Frustrating spins 1/2 on a 10-site fragment of the body-centred cubic lattice

All 10 sites have spin s = 1/2. H = Σ J Sᵢ·Sⱼ over 16 bonds:
J = 1 on 1–3, 1–4, 2–3, 2–4, 3–5, 4–8, 6–9, 6–10, 7–9, 7–10
J = −1 on 3–6, 3–7, 4–6, 4–7
J = x on 5–9, 8–10
As x rises from 0, bound the first point x* at which the ground state's total spin changes.

Bounds are rounded outwards (lower ones down, upper ones up), and the intercepts and slopes of the states' lines are rounded up.

Write H = A + xB. For x ≤ 0, Lieb–Mattis applies to the sublattices {1,2,5,8,9,10} and {3,4,6,7}, of spins 6×1/2 = 3 and 4×1/2 = 2, so S = 1. Let E be the lowest energy with S = 1, and F that of the other 5 sectors. Certified diagonalization (<0.1 s) gives, at x = 0:
S | multiplets | energy ≥ | slope ⟨B⟩ ≤
0 | 42 | −4.553 | −0.011
1 | 90 | −4.904 | 0.346
2 | 75 | −3.962 | 0.389
3 | 35 | −2.571 | 0.395
4 | 9 | −0.705 | 0.482
The one sector left out has energy ≥ 1.499.

Split B into solvable pieces:
  S₅·S₉ ≥ −(1/2)×(1/2 + 1) = −0.75; likewise S₈·S₁₀
So B ≥ −2×0.75 = −1.5. By Weyl, F ≥ −4.553 − 1.5x while E's state at x = 0 gives E ≤ −4.903 + 0.346x, so x* ≥ 0.35/1.846 ≥ 0.189.

E and F are concave, so they lie above their chords and below their states' lines ⟨A⟩ + x⟨B⟩. The spin holds while one of E's lines is under F's chords, and has changed once one of F's lines is under E's chords.
x = 2: E ≥ −5.992 with line −3.331 − 1.33x, and F ≥ −5.274 (S = 0) with line −3.977 − 0.648x.
  −4.903 + 0.346x minus F's chord is −0.35 at 0 and 1.063 at 2, so x* ≥ 2×0.35/1.413 ≥ 0.49.
x = 1: E ≥ −4.874 with line −4.211 − 0.661x, and F ≥ −4.744 (S = 0) with line −4.41 − 0.333x.
  −4.903 + 0.346x minus F's chord is −0.35 at 0 and 0.187 at 1, so x* ≥ 1×0.35/0.537 ≥ 0.65.
x = 0.5: E ≥ −4.77 with line −4.84 + 0.142x, and F ≥ −4.608 (S = 0) with line −4.507 − 0.2x.
  [0.5, 1] is safe: at worst, where two of E's lines meet at 0.629/0.803, −4.728 < −4.686.
  [1, 2] is safe: at worst, at 1, −4.872 < −4.744.

So S = 1 for every x up to 2, and x* is larger, if it exists. Classical spins start to cant near 0.500. Further diagonalization finds a ground state with S = 1 at x = 3, 5 and 10.